O(3) quantum rotors on the lattice of corner-sharing octahedra

Each site of the infinite lattice of corner-sharing octahedra (the anion sites of a cubic perovskite) has a unit vector n with 3 components, whose squared angular momentum L² has levels l(l + 1). A site has 8 neighbours.
H = ½ Σ L_i² − (3/2) Σ_⟨ij⟩ n_i·n_j.
Bound the ground-state energy per site, e.

Bounds are rounded outwards (lower ones down, upper ones up). Gaps come from the printed bounds.

Write the coupling as −6n·γn, where the matrix γ has 1/8 on bonds. Then −1 ≤ γ ≤ 1, and dropping L² gives e ≥ −6. Next give each bond the share |γ_ij| of its ends' kinetic energy. Its ground state is rotation invariant, and there it is |γ_ij| times the pendulum L² − 12 cos θ, with cos θ = n_i·n_j, which is tridiagonal on the zonal harmonics C_l, since cos θ C_l = ((l + 1)C_(l+1) + l C_(l−1))/(2l + 1). Its off-diagonal entries are negative, so putting any positive numbers in place of the C_l bounds it by the least ratio of a row's value to its C_l. Successive ratios C_l/C_(l−1) = 0.635, 0.415, 0.283, 0.202, 0.176, 1, 1, … give at least −7.621. The shares add up to ½ per site, so e ≥ −3.811.

Completing a square gives L_i² ≥ div F_i − F_i² for any tangent field F_i. For a matrix B = b(γ), let F_i be the part of (Bn)_i tangent to the sphere, and s = n_i·(Bn)_i. Then L_i² ≥ 2(B_ii − s) + s² − (Bn)_i², and s² − 2s ≥ −1. What is left of H is a quadratic form in unit vectors, which its extreme eigenvalue bounds, so
e ≥ tr b − 1/2 − ½ max(b² + 12γ),
with the trace taken per site and the maximum over −1 ≤ γ ≤ 1. Closed walks give tr γ² = 8/8² = 1/8, tr γ³ = 16/8³ = 1/32, tr γ⁴ = 168/8⁴, tr γ⁵ = 720/8⁵ and tr γ⁶ = 5408/8⁶, while tr γ = 0.
b = 2.74 − 2.19γ has tr b = 2.74 and b² + 12γ = 7.5076 − 0.0012γ + 4.7961γ² ≤ 12.305, so e ≥ −3.913.
b = 3.45 − 1.97γ − 1.35γ² has tr b = 3.28125 and b² + 12γ = 11.9025 − 1.593γ − 5.4341γ² + 5.319γ³ + 1.8225γ⁴ ≤ 12.017, so e ≥ −3.228.
b = 3.46 − 1.78γ − 0.96γ² − 0.62γ³ has tr b ≈ 3.32063 and b² + 12γ = 11.9716 − 0.3176γ − 3.4748γ² − 0.8728γ³ + 3.1288γ⁴ + 1.1904γ⁵ + 0.3844γ⁶ ≤ 12.01, so e ≥ −3.185.
The spherical model's b = √(12 − 12γ) has tr b ≥ 3.3905 by Gauss quadrature, so e ≥ −3.110, which is the spin-wave energy less 1/2.

From above, independent rotors with |ψ|² = exp(κ cos θ) have ⟨cos θ⟩ = m(κ) = coth κ − 1/κ and energy ¼κm − 6m². At κ = 6.4, m = 0.8438 and e ≤ −2.921. The bound from a Jastrow state, |ψ|² = exp(−0.41 × potential energy), is only −0.475.

The table collects the lower bounds, by the degree of b. Gaps to −2.921 are relative to the best trial state's |e|, 2.921.
method | e ≥ | gap | seconds
single bonds | −3.811 | 30% | –
degree 1 | −3.913 | 34% | 0.006
degree 2 | −3.228 | 11% | 0.009
degree 3 | −3.185 | 9.0% | 0.009
degree 5 | −3.126 | 7.0% | 0.02
degree 8 | −3.113 | 6.6% | 0.08
square root | −3.110 | 6.5% | 0.1
So −3.110 ≤ e ≤ −2.921. Second-order perturbation theory gives −(4 × 9/4)/6 ≈ −1.500, above a trial state. Spin waves give −6 + 3.391 ≈ −2.61, above a trial state.

With the coupling scaled, and the better lower bound's gap relative to the size of the upper bound:
factor | e ≥ (bonds) | e ≥ (square root) | e ≤ | state | gap
1/8 | −0.1683 | −0.0513 | −0.0207 | Jastrow | 148%
1/4 | −0.548 | −0.305 | −0.181 | product | 69%
1/2 | −1.531 | −1.103 | −0.943 | product | 17%
2 | −8.796 | −7.706 | −7.483 | product | 3.0%
4 | −19.368 | −17.719 | −17.449 | product | 1.5%
16 | −86.52 | −82.94 | −82.52 | product | 0.51%